# Superexchange as a rigorous lower bound: 8 electrons in 6 orbitals of uracil with its C4–H10 bond stretched to 2.65 Å

Uracil (C₄H₄N₂O₂, SMILES O=c1cc[nH]c(=O)[nH]1, with its heavy atoms numbered from the left), with its C4–H10 bond stretched from 1.08 to 2.65 Å. Bond lengths in Å: C3–C4 1.34. We keep 8 electrons in 6 atom-centred combinations of RHF/6-31G orbitals, and freeze the other 50. They are 1 = p(N5), 2 = p(N8), 3 = sp(C4→H10), 4 = s(H10), 5 = p(C3), 6 = p(C4). Only the Coulomb integrals (pp|qq) and the larger exchange integrals (pq|pq) are kept, and the mean field of the others is included in h.

H = Σ h_pq E_pq + ½ Σ (pq|rs) (E_pq E_rs − δ_qr E_ps), where E_pq = a†_p↑ a_q↑ + a†_p↓ a_q↓. It is defined by these rounded integrals, in units of 10 millihartree, with h_pq = h_qp and (pq|rs) = (qp|rs) = (rs|pq). Any others are zero.
h11 = −256, h22 = −228, h33 = −253, h44 = −163, h55 = −213, h66 = −252, h12 = −4, h15 = 3, h16 = −14, h25 = −4, h26 = −1, h34 = −7, h56 = −16
(11|11) = 65, (11|22) = 23, (11|33) = 30, (11|44) = 16, (11|55) = 21, (11|66) = 32, (22|22) = 59, (22|33) = 17, (22|44) = 11, (22|55) = 22, (22|66) = 19, (33|33) = 64, (33|44) = 25, (33|55) = 29, (33|66) = 54, (44|44) = 60, (44|55) = 15, (44|66) = 20, (55|55) = 58, (55|66) = 32, (66|66) = 63
(36|36) = 5

Proved bounds are rounded outwards, and the gaps between them come from the printed numbers. Means, estimates and other approximate numbers below are rounded one at a time, so a list of them can miss its exact total in the last digit, and one that shows as zero may just be small. The bounds and gains that are used to compare choices come from unrounded coefficients, so a proof with rounded ones can differ from them. Choices that are combined are tuned again together, so their gains do not simply add.

The aim is to bound the lowest energy E of 8 electrons from below, starting from the limit of weak hopping. Write n_p = E_pp, T_pq = E_pq + E_qp and S_p for the spin in orbital p, with numbers in place of subscripts, as in T12.

## Charges, spins and hops

An exchange integral K = (pq|pq) contributes −2K S_p·S_q − ½ K n_p n_q, and also moves a pair between the occupations (n_p, n_q) = (2, 0) and (0, 2) with the amplitude K. Adding K to the energy of each of those two makes that pair hopping a square. Dropping these squares leaves
H ≥ D − 4 T12 + 3 T15 − 14 T16 − 4 T25 − T26 − 7 T34 − 16 T56 − 10 S3·S6,
where D depends only on the occupations. It is Σ h_pp n_p, plus (pp|pp) for each doubly occupied orbital, plus ((pp|qq) − ½ K) n_p n_q for each p < q, less K where they hold (2, 0) or (0, 2).

Writing the occupations of orbitals 1 to 6 in a row, D is lowest for 221111, where it is −1124.5. If the hops t T_pq between two singly occupied orbitals lead to occupations that are higher by Δ and Δ′, second-order perturbation theory lowers their singlet by J ≈ 2t²/Δ + 2t²/Δ′. That is Anderson's superexchange, which is an estimate and not a bound.

| hop | t | rise in D | estimated J |
| --- | --- | --- | --- |
| T12 | −4 | blocked | none |
| T15 | 3 | 32 (to 121121) | none |
| T16 | −14 | 30.5 (to 121112) | none |
| T25 | −4 | 39 (to 211121) | none |
| T26 | −1 | 51.5 (to 211112) | none |
| T34 | −7 | 34.5 (to 222011), 39.5 (to 220211) | 5.32 |
| T56 | −16 | 21.5 (to 221120), 35.5 (to 221102) | 38.24 |

## A trial state

H is small enough to diagonalize numerically, so we use the ground state to choose the total spin and up to six ways to pair the spins. Start from a spin state Φ with the occupations 221111, creating the electrons in the order of their orbitals. A bracket [pq] means that the spins of p and q are ↑↓ − ↓↑. Then mix in the hops, with amplitudes that are tuned between 0 and twice the estimate −t/Δ, and rounded:
Φ = 5[34][56] + [35][46]
X = −0.19 E51 + 0.38 E61 + 0.11 E52 + 0.21 E34 + 0.17 E43 + 0.53 E56 + 0.34 E65
ψ = (1 + X + X²/2) Φ
Summing exactly over its determinants gives, for the main couplings and hops,
⟨S3·S4⟩ ≈ −0.68, ⟨S3·S6⟩ ≈ 0.05, ⟨S5·S6⟩ ≈ −0.45
⟨T16⟩ ≈ 0.75, ⟨T34⟩ ≈ 1.04, ⟨T56⟩ ≈ 1.64
The hops contribute −46.523 to its energy and the rest of H −1110.997, both rounded up, so E ≤ −1157.52.

## Completing the square on each hop

When orbitals p and q hold two electrons, T_pq connects only their singlet |s⟩ to |20⟩ and |02⟩, each with the amplitude √2. For any α, α′ > 0 take the vectors x = α|20⟩ + √2 t|s⟩ and y = α′|02⟩ + √2 t|s⟩. The nonnegative operator xx†/α + yy†/α′ is then that part of t T_pq, plus α|20⟩⟨20| + α′|02⟩⟨02| + J|s⟩⟨s|. When they hold one or three electrons, T_pq has the eigenvalues ±1, so t T_pq + |t| ≥ 0. Altogether,
t T_pq ≥ −F(n_p, n_q) − J |s⟩⟨s|, with J = 2t²/α + 2t²/α′,
where F(2, 0) = α, F(0, 2) = α′, F = |t| when n_p + n_q is odd, and F = 0 otherwise. On singly occupied orbitals |s⟩⟨s| = ¼ − S_p·S_q.

A larger α gives a smaller J, but it is taken from the energy of the ionic occupations, which mustn't sink below the rest. So α can be about Δ, less |t| for each other hop that the transfer leaves with an odd number of electrons, plus the spin energy that the transfer destroys. Occupations with two transfers limit the sum of two α, and at a fixed sum, Σ t²/α is least with each α in proportion to |t|. These values were tuned numerically, and each J is rounded up. To allow for rounding, the tuning for a proof keeps 1.5 millihartree to spare on all the occupations but those of Φ.

| hop | Σ of the sizes of the other hops at its ends | α | α′ | J |
| --- | --- | --- | --- | --- |
| T12 | 22 | 32 | 1.4 | 23.86 |
| T15 | 38 | 10 | 24 | 2.55 |
| T16 | 24 | 15 | 112 | 29.64 |
| T25 | 24 | 1.2 | 67 | 27.15 |
| T26 | 38 | 0.09 | 15 | 22.36 |
| T34 | 0 | 21 | 25 | 8.59 |
| T56 | 22 | 37 | 55 | 23.15 |

A hop that has an odd number of electrons in 221111 itself would lose a whole |t| there. But its two values of F need only have a product of at least t², so move most of the cost to the other side:
T15: F(1, 2) = 9.4 and F(2, 1) = 0.96
T16: F(1, 2) = 32 and F(2, 1) = 6.13
T25: F(1, 2) = 14 and F(2, 1) = 1.15
T26: F(1, 2) = 25 and F(2, 1) = 0.04

Now H is at least D − Σ F plus spin terms. These are −J/4 for each hop whose orbitals are both singly occupied, and the Heisenberg model
23.86 S1·S2 + 2.55 S1·S5 + 29.64 S1·S6 + 27.15 S2·S5 + 22.36 S2·S6 + 8.59 S3·S4 − 10 S3·S6 + 23.15 S5·S6

## Bounding the spins

In 221111 only orbitals 3, 4, 5 and 6 have spins, so concentrate on the couplings among those, and bound each of the others by itself. Each S_p·S_q lies between −¾ and ¼, which gives about −26.31. But a spin can't satisfy all its couplings at once, so split the model into clusters and bound each whole. Three spins with the couplings a, b and c have their lowest doublet at −(a + b + c)/4 − ½ √(a² + b² + c² − ab − bc − ca), because adding (a + b + c)/4 leaves an operator whose square is constant on doublets. The formula for three spins also gives the lowest singlet of four spins, with a, b, c = J12 + J34, J13 + J24, J14 + J23 in terms of their couplings. Every level of four spins that isn't a singlet appears among the four states with one spin down.

- 8.59 S3·S4 − 10 S3·S6 + 23.15 S5·S6 has a, b, c = 31.74, 0, −10, so the lowest singlet is near −24.31, the lowest state with one spin down near −15.97 and the state with all spins up near 5.44. It is at least −24.31.

With −J/4 for each hop between lone spins, summed and rounded down, the spin terms in 221111 are at least −24.31 − 7.94 = −32.25.

## Checking the occupations

An empty or doubly occupied orbital has no spin, so it drops out of its clusters, and what is left of each is bounded in the same way, rounding down. What remains is a classical problem: to find the lowest total among the 90 ways to occupy the orbitals. The closest contenders are these.

| occupations | D − D(221111) | Σ F | spin terms, at least | total |
| --- | --- | --- | --- | --- |
| 221111 | 0 | 8.28 | −32.25 | −40.53 |
| 222110 | 0.5 | 40.2 | 0 | −39.7 |
| 122111 | 26.5 | 12.19 | −55.36 | −41.05 |
| 122120 | 31.5 | 71.49 | 0 | −39.99 |
| 222020 | 33.5 | 73.09 | 0 | −39.59 |
| 212120 | 38.5 | 78 | 0 | −39.5 |
| 212111 | 47.5 | 18.09 | −72.68 | −43.27 |
| 112121 | 79.5 | 46.4 | −75.87 | −42.77 |
| 111212 | 92.5 | 80 | −53.58 | −41.08 |
| 021122 | 106.5 | 137.4 | −8.6 | −39.5 |

The other 80 have totals of at least −39.3. Hence E ≥ −1124.5 − 43.27 = −1167.77.

The lower bound is at most 10.25 below the upper bound. Evaluating each nonnegative part in ψ shows where that slack lies.

| part | slack |
| --- | --- |
| the squares for T16 | 0.41 |
| the squares for T34 | 2.33 |
| the squares for T56 | 0.44 |
| the squares for the weaker hops | 1.38 |
| the squares for pair hopping | 0.10 |
| the bounds on the spin terms | 0.09 |
| occupations whose total isn't the lowest | 5.50 |

## Letting α depend on the other orbitals

A transfer can cost much less once other electrons have moved, and a single α has to respect the cheapest case. The least rise in D for each of the main hops between lone spins, first from 221111 and then from any occupations with one electron at each of its ends, is: T34, 34.5 and 1; T56, 21.5 and −17.

The other orbitals' occupations commute with T_pq, so its squares may depend on them. When they differ from those in 221111, use other values β and β′ in place of α and α′. The singlet then costs 2t²/β + 2t²/β′, and any excess over J, rounded up, becomes F(1, 1).

With everything optimized again and nothing rounded, the bound would be about −1164.60 without any β. From there, using β for one hop would gain (computed, not proved): T34, 0.00; T56, 0.15. Doing it for all of these would gain 0.17. That is too little of the gap of 10.25 to be worth a second proof.

## Result

So −1167.77 ≤ E ≤ −1157.52 is proved for this Hamiltonian. The window is 10.25 wide (about 103 millihartree). Diagonalizing in floating point gives E ≈ −1158.34, which isn't part of the proof.

# The same method for the π electrons of 1-azabutadiene with its C1–C2 bond stretched to 1.85 Å

1-azabutadiene (C₃H₅N, SMILES C=CC=N, with its heavy atoms numbered from the left), with its C1–C2 bond stretched from 1.33 to 1.85 Å. Bond lengths in Å: C3–N 1.26. We keep 4 electrons in 4 atom-centred combinations of RHF/6-31G orbitals, and freeze the other 26. They are 1 = p(C1), 2 = p(C2), 3 = p(C3), 4 = p(N). Only the Coulomb integrals (pp|qq) are kept, and the mean field of the others is included in h.

H = Σ h_pq E_pq + ½ Σ (pq|rs) (E_pq E_rs − δ_qr E_ps), where E_pq = a†_p↑ a_q↑ + a†_p↓ a_q↓. It is defined by these rounded integrals, in millihartree, with h_pq = h_qp and (pq|rs) = (qp|rs) = (rs|pq). Any others are zero.
h11 = −934, h22 = −1161, h33 = −1233, h44 = −1211, h12 = −68, h13 = 4, h14 = 5, h23 = −126, h24 = 18, h34 = −167
(11|11) = 572, (11|22) = 265, (11|33) = 175, (11|44) = 127, (22|22) = 591, (22|33) = 308, (22|44) = 203, (33|33) = 632, (33|44) = 353, (44|44) = 718

The aim is to bound the lowest energy E of 4 electrons from below, starting from the limit of weak hopping.

## Charges, spins and hops

H = D − 68 T12 + 4 T13 + 5 T14 − 126 T23 + 18 T24 − 167 T34,
where D depends only on the occupations. It is Σ h_pp n_p, plus (pp|pp) for each doubly occupied orbital, plus (pp|qq) n_p n_q for each p < q.

Writing the occupations of orbitals 1 to 4 in a row, D is lowest for 1111, where it is −3108.

| hop | t | rise in D | estimated J |
| --- | --- | --- | --- |
| T12 | −68 | 325 (to 2011), 308 (to 0211) | 58.5 |
| T13 | 4 | 427 (to 2101), 427 (to 0121) | 0.1 |
| T14 | 5 | 606 (to 2110), 430 (to 0112) | 0.2 |
| T23 | −126 | 295 (to 1201), 312 (to 1021) | 209.4 |
| T24 | 18 | 531 (to 1210), 372 (to 1012) | 3.0 |
| T34 | −167 | 410 (to 1120), 234 (to 1102) | 374.4 |

## A trial state

H is small enough to diagonalize numerically, so we use the ground state to choose the total spin and up to six ways to pair the spins. Start from a spin state Φ with the occupations 1111, creating the electrons in the order of their orbitals. A bracket [pq] means that the spins of p and q are ↑↓ − ↓↑. Then mix in the hops, with amplitudes that are tuned between 0 and twice the estimate −t/Δ, and rounded:
Φ = 5[12][34] − [13][24]
X = 0.19 E12 + 0.23 E21 − 0.02 E13 − 0.02 E14 − 0.02 E41 + 0.31 E23 + 0.34 E32 − 0.1 E42 + 0.35 E34 + 0.49 E43
ψ = (1 + X + X²/2) Φ
Summing exactly over its determinants gives, for the main couplings and hops,
⟨S1·S2⟩ ≈ −0.60, ⟨S2·S3⟩ ≈ −0.12, ⟨S3·S4⟩ ≈ −0.49
⟨T12⟩ ≈ 1.06, ⟨T23⟩ ≈ 0.68, ⟨T34⟩ ≈ 1.60
The hops contribute −425.49 to its energy and the rest of H −2985.08, both rounded up, so E ≤ −3410.5.

## Completing the square on each hop

These values were tuned numerically, and each J is rounded up.

| hop | Σ of the sizes of the other hops at its ends | α | α′ | J |
| --- | --- | --- | --- | --- |
| T12 | 153 | 224 | 195 | 88.8 |
| T13 | 366 | 72 | 84 | 0.9 |
| T14 | 257 | 12 | 11 | 8.8 |
| T23 | 257 | 285 | 326 | 208.9 |
| T24 | 366 | 380 | 326 | 3.7 |
| T34 | 153 | 531 | 409 | 241.5 |

Now H is at least D − Σ F plus spin terms. These are −J/4 for each hop whose orbitals are both singly occupied, and the Heisenberg model
88.8 S1·S2 + 0.9 S1·S3 + 8.8 S1·S4 + 208.9 S2·S3 + 3.7 S2·S4 + 241.5 S3·S4

## Bounding the spins

Each S_p·S_q lies between −¾ and ¼, which gives about −414.5. But a spin can't satisfy all its couplings at once, so split the model into clusters and bound each whole.

- 88.8 S1·S2 + 0.9 S1·S3 + 8.8 S1·S4 + 208.9 S2·S3 + 3.7 S2·S4 + 241.5 S3·S4 has a, b, c = 330.3, 4.6, 217.7, so the lowest singlet is near −281.4, the lowest state with one spin down near −209.9 and the state with all spins up near 138.2. It is at least −281.5.

With −J/4 for each hop between lone spins, summed and rounded down, the spin terms in 1111 are at least −281.5 − 138.2 = −419.7.

## Checking the occupations

What remains is a classical problem: to find the lowest total among the 19 ways to occupy the orbitals. The closest contenders are these.

| occupations | D − D(1111) | Σ F | spin terms, at least | total |
| --- | --- | --- | --- | --- |
| 1111 | 0 | 0 | −419.7 | −419.7 |
| 1102 | 234 | 562 | −88.8 | −416.8 |
| 0202 | 485 | 900 | 0 | −415 |
| 2002 | 616 | 1031 | 0 | −415 |
| 2020 | 678 | 1093 | 0 | −415 |
| 0220 | 775 | 1190 | 0 | −415 |

The other 13 have totals of at least −362.8. Hence E ≥ −3108 − 419.7 = −3527.7.

The lower bound is at most 117.2 below the upper bound.

| part | slack |
| --- | --- |
| the squares for T12 | 22.8 |
| the squares for T23 | 31.4 |
| the squares for T34 | 10.5 |
| the squares for the weaker hops | 24.4 |
| the bounds on the spin terms | 3.8 |
| occupations whose total isn't the lowest | 24.2 |
| rounding of the total and of the rows above | 0.1 |

## Letting α depend on the other orbitals

The least rise in D for each of the main hops between lone spins, first from 1111 and then from any occupations with one electron at each of its ends, is: T12, 308 and 251; T13, 427 and 244; T14, 430 and 190; T23, 295 and 55; T24, 372 and 189; T34, 234 and 177.

The other orbitals' occupations commute with T_pq, so its squares may depend on them. When they differ from those in 1111, use other values β and β′ in place of α and α′.

With everything optimized again and nothing rounded, the bound would be about −3526.0 without any β. From there, using β for one hop would gain (computed, not proved): T12, 24.0; T13, 0.0; T14, 6.2; T23, 50.6; T24, 0.0; T34, 28.2. Doing it for all of these would gain 50.9. A hop can help with others though not alone, so start from all of them, and leave out each in turn, smallest gain first, if nine tenths of that total remains. Do it for T23.

| hop | α | α′ | J | β, β′ and F(1, 1) |
| --- | --- | --- | --- | --- |
| T12 | 293 | 276 | 65.1 | none |
| T13 | 55 | 55 | 1.2 | none |
| T14 | 66 | 56 | 1.7 | none |
| T23 | 403 | 420 | 154.4 | 136, 126, 331.1 |
| T24 | 251 | 251 | 5.2 | none |
| T34 | 558 | 382 | 246 | none |

The clusters become
- 65.1 S1·S2 + 1.2 S1·S3 + 1.7 S1·S4 + 154.4 S2·S3 + 5.2 S2·S4 + 246 S3·S4 has a, b, c = 311.1, 6.4, 156.1, so the lowest singlet is near −250.3, the lowest state with one spin down near −193.2 and the state with all spins up near 118.4. It is at least −250.4.

With −J/4 for each hop between lone spins, summed and rounded down, the spin terms in 1111 are at least −250.4 − 118.4 = −368.8.

| occupations | D − D(1111) | Σ F | spin terms, at least | total |
| --- | --- | --- | --- | --- |
| 1111 | 0 | 0 | −368.8 | −368.8 |
| 1102 | 234 | 535 | −65.2 | −366.2 |
| 1201 | 295 | 660 | −1.8 | −366.8 |
| 0211 | 308 | 429 | −246 | −367 |
| 1021 | 312 | 677 | −1.8 | −366.8 |
| 2011 | 325 | 446 | −246 | −367 |
| 1120 | 410 | 711 | −65.2 | −366.2 |
| 0112 | 430 | 644.1 | −154.4 | −368.5 |
| 0202 | 485 | 850 | 0 | −365 |
| 2002 | 616 | 981 | 0 | −365 |

The other 9 have totals of at least −365. Hence E ≥ −3108 − 368.8 = −3476.8.

The lower bound is at most 66.3 below the upper bound.

| part | slack |
| --- | --- |
| the squares for T12 | 10.1 |
| the squares for T23 | 18.9 |
| the squares for T34 | 11.5 |
| the squares for the weaker hops | 19.1 |
| the bounds on the spin terms | 0.5 |
| occupations whose total isn't the lowest | 6.1 |
| rounding of the total and of the rows above | 0.1 |

## Result

So −3476.8 ≤ E ≤ −3410.5 is proved for this Hamiltonian. The window is 66.3 millihartree wide. Diagonalizing in floating point gives E ≈ −3418.5, which isn't part of the proof.

# The same method for two Ge–H σ bonds of methylgermane with its Ge–H6, Ge–H7 and Ge–H8 bonds stretched to 2.30 Å

Methylgermane (CH₆Ge, SMILES C[GeH3]), with its Ge–H6, Ge–H7 and Ge–H8 bonds stretched from 1.49 to 2.30 Å. We keep 4 electrons in 4 atom-centred combinations of RHF/def2-SVP orbitals, and freeze the other 40. They are 1 = sp(Ge→H7), 2 = s(H7), 3 = sp(Ge→H8), 4 = s(H8). Only the Coulomb integrals (pp|qq) and the larger exchange integrals (pq|pq) are kept, and the mean field of the others is included in h.

H = Σ h_pq E_pq + ½ Σ (pq|rs) (E_pq E_rs − δ_qr E_ps), where E_pq = a†_p↑ a_q↑ + a†_p↓ a_q↓. It is defined by these rounded integrals, in units of 5 millihartree, with h_pq = h_qp and (pq|rs) = (qp|rs) = (rs|pq). Any others are zero.
h11 = −231, h22 = −226, h33 = −231, h44 = −226, h12 = −24, h13 = −15, h14 = −2, h23 = −2, h24 = −1, h34 = −24
(11|11) = 87, (11|22) = 58, (11|33) = 66, (11|44) = 40, (22|22) = 128, (22|33) = 40, (22|44) = 29, (33|33) = 87, (33|44) = 58, (44|44) = 128
(13|13) = 6

The aim is to bound the lowest energy E of 4 electrons from below, starting from the limit of weak hopping.

## Charges, spins and hops

An exchange integral K = (pq|pq) contributes −2K S_p·S_q − ½ K n_p n_q, and also moves a pair between the occupations (n_p, n_q) = (2, 0) and (0, 2) with the amplitude K. Adding K to the energy of each of those two makes that pair hopping a square. Dropping these squares leaves
H ≥ D − 24 T12 − 15 T13 − 2 T14 − 2 T23 − T24 − 24 T34 − 12 S1·S3,
where D depends only on the occupations. It is Σ h_pp n_p, plus (pp|pp) for each doubly occupied orbital, plus ((pp|qq) − ½ K) n_p n_q for each p < q, less K where they hold (2, 0) or (0, 2).

Writing the occupations of orbitals 1 to 4 in a row, D is lowest for 1111, where it is −626.

| hop | t | rise in D | estimated J |
| --- | --- | --- | --- |
| T12 | −24 | 58 (to 2011), 41 (to 0211) | 47.96 |
| T13 | −15 | 18 (to 2101), 18 (to 0121) | 50.00 |
| T14 | −2 | 76 (to 2110), 59 (to 0112) | 0.24 |
| T23 | −2 | 59 (to 1201), 76 (to 1021) | 0.24 |
| T24 | −1 | 99 (to 1210), 99 (to 1012) | 0.04 |
| T34 | −24 | 58 (to 1120), 41 (to 1102) | 47.96 |

## A trial state

H is small enough to diagonalize numerically, so we use the ground state to choose the total spin and up to six ways to pair the spins. Start from a spin state Φ with the occupations 1111, creating the electrons in the order of their orbitals. A bracket [pq] means that the spins of p and q are ↑↓ − ↓↑. Then mix in the hops, with amplitudes that are tuned between 0 and twice the estimate −t/Δ, and rounded:
Φ = [12][34]
X = 0.32 E12 + 0.41 E21 + 0.23 E13 + 0.23 E31 + 0.05 E14 + 0.05 E32 + 0.32 E34 + 0.41 E43
ψ = (1 + X + X²/2) Φ
Summing exactly over its determinants gives, for the main couplings and hops,
⟨S1·S2⟩ ≈ −0.57, ⟨S1·S3⟩ ≈ −0.02, ⟨S3·S4⟩ ≈ −0.57
⟨T12⟩ ≈ 1.59, ⟨T13⟩ ≈ 0.34, ⟨T34⟩ ≈ 1.59
The hops contribute −81.284 to its energy and the rest of H −604.136, both rounded up, so E ≤ −685.42.

## Completing the square on each hop

These values were tuned numerically, and each J is rounded up.

| hop | Σ of the sizes of the other hops at its ends | α | α′ | J |
| --- | --- | --- | --- | --- |
| T12 | 20 | 66 | 66 | 34.91 |
| T13 | 52 | 26 | 26 | 34.62 |
| T14 | 64 | 37 | 20 | 0.62 |
| T23 | 64 | 20 | 37 | 0.62 |
| T24 | 52 | 1.7 | 1.7 | 2.36 |
| T34 | 20 | 66 | 66 | 34.91 |

Now H is at least D − Σ F plus spin terms. These are −J/4 for each hop whose orbitals are both singly occupied, and the Heisenberg model
34.91 S1·S2 + 22.62 S1·S3 + 0.62 S1·S4 + 0.62 S2·S3 + 2.36 S2·S4 + 34.91 S3·S4

## Bounding the spins

Each S_p·S_q lies between −¾ and ¼, which gives about −72.03. But a spin can't satisfy all its couplings at once, so split the model into clusters and bound each whole.

- 34.91 S1·S2 + 22.62 S1·S3 + 0.62 S1·S4 + 0.62 S2·S3 + 2.36 S2·S4 + 34.91 S3·S4 has a, b, c = 69.82, 24.98, 1.24, so the lowest singlet is near −54.17, the lowest state with one spin down near −26.16 and the state with all spins up near 24.01. It is at least −54.18.

With −J/4 for each hop between lone spins, summed and rounded down, the spin terms in 1111 are at least −54.18 − 27.01 = −81.19.

## Checking the occupations

What remains is a classical problem: to find the lowest total among the 19 ways to occupy the orbitals. The closest contenders are these.

| occupations | D − D(1111) | Σ F | spin terms, at least | total |
| --- | --- | --- | --- | --- |
| 1111 | 0 | 0 | −81.19 | −81.19 |
| 1102 and one more with the same numbers | 41 | 86 | −34.92 | −79.92 |
| 2002 and one more with the same numbers | 81 | 159.7 | 0 | −78.7 |
| 0202 | 94 | 172 | 0 | −78 |
| 2020 | 128 | 206 | 0 | −78 |

The other 12 have totals of at least −62.92. Hence E ≥ −626 − 81.19 = −707.19.

The lower bound is at most 21.77 below the upper bound.

| part | slack |
| --- | --- |
| the squares for T12 | 3.06 |
| the squares for T13 | 6.55 |
| the squares for T34 | 3.06 |
| the squares for the weaker hops | 4.53 |
| the squares for pair hopping | 0.42 |
| the bounds on the spin terms | 0.78 |
| occupations whose total isn't the lowest | 3.36 |
| rounding of the total and of the rows above | 0.01 |

## Letting α depend on the other orbitals

The least rise in D for each of the main hops between lone spins, first from 1111 and then from any occupations with one electron at each of its ends, is: T12, 41 and 23; T13, 18 and −18; T14, 59 and 35; T23, 59 and 35; T24, 99 and 63; T34, 41 and 23.

The other orbitals' occupations commute with T_pq, so its squares may depend on them. When they differ from those in 1111, use other values β and β′ in place of α and α′.

With everything optimized again and nothing rounded, the bound would be about −706.32 without any β. From there, using β for one hop would gain (computed, not proved): T12, 3.32; T13, 6.61; T14, 0.06; T23, 0.06; T24, 1.10; T34, 3.32. Doing it for all of these would gain 6.71. A hop can help with others though not alone, so start from all of them, and leave out each in turn, smallest gain first, if nine tenths of that total remains. Do it for T13.

| hop | α | α′ | J | β, β′ and F(1, 1) |
| --- | --- | --- | --- | --- |
| T12 | 77 | 60 | 34.17 | none |
| T13 | 39 | 39 | 23.08 | 7.4, 7.4, 98.55 |
| T14 | 22 | 22 | 0.73 | none |
| T23 | 22 | 22 | 0.73 | none |
| T24 | 8.3 | 8.3 | 0.49 | none |
| T34 | 77 | 60 | 34.17 | none |

The clusters become
- 34.17 S1·S2 + 11.08 S1·S3 + 0.73 S1·S4 + 0.73 S2·S3 + 0.49 S2·S4 + 34.17 S3·S4 has a, b, c = 68.34, 11.57, 1.46, so the lowest singlet is near −51.56, the lowest state with one spin down near −20.43 and the state with all spins up near 20.34. It is at least −51.57.

With −J/4 for each hop between lone spins, summed and rounded down, the spin terms in 1111 are at least −51.57 − 23.35 = −74.92.

| occupations | D − D(1111) | Σ F | spin terms, at least | total |
| --- | --- | --- | --- | --- |
| 1111 | 0 | 0 | −74.92 | −74.92 |
| 2101 and one more with the same numbers | 18 | 91 | −0.5 | −73.5 |
| 1102 and one more with the same numbers | 41 | 80 | −34.18 | −73.18 |
| 2011 and one more with the same numbers | 58 | 97 | −34.18 | −73.18 |
| 2002 and one more with the same numbers | 81 | 152.7 | 0 | −71.7 |
| 0202 | 94 | 164 | 0 | −70 |
| 1210 and one more with the same numbers | 99 | 158.85 | −14.08 | −73.93 |
| 2020 | 128 | 198 | 0 | −70 |

The other 6 have totals of at least −27.74. Hence E ≥ −626 − 74.92 = −700.92.

The lower bound is at most 15.50 below the upper bound.

| part | slack |
| --- | --- |
| the squares for T12 | 2.59 |
| the squares for T13 | 4.17 |
| the squares for T34 | 2.59 |
| the squares for the weaker hops | 4.16 |
| the squares for pair hopping | 0.42 |
| the bounds on the spin terms | 0.08 |
| occupations whose total isn't the lowest | 1.48 |
| rounding of the total and of the rows above | 0.01 |

## Result

So −700.92 ≤ E ≤ −685.42 is proved for this Hamiltonian. The window is 15.50 wide (about 78 millihartree). Diagonalizing in floating point gives E ≈ −688.09, which isn't part of the proof.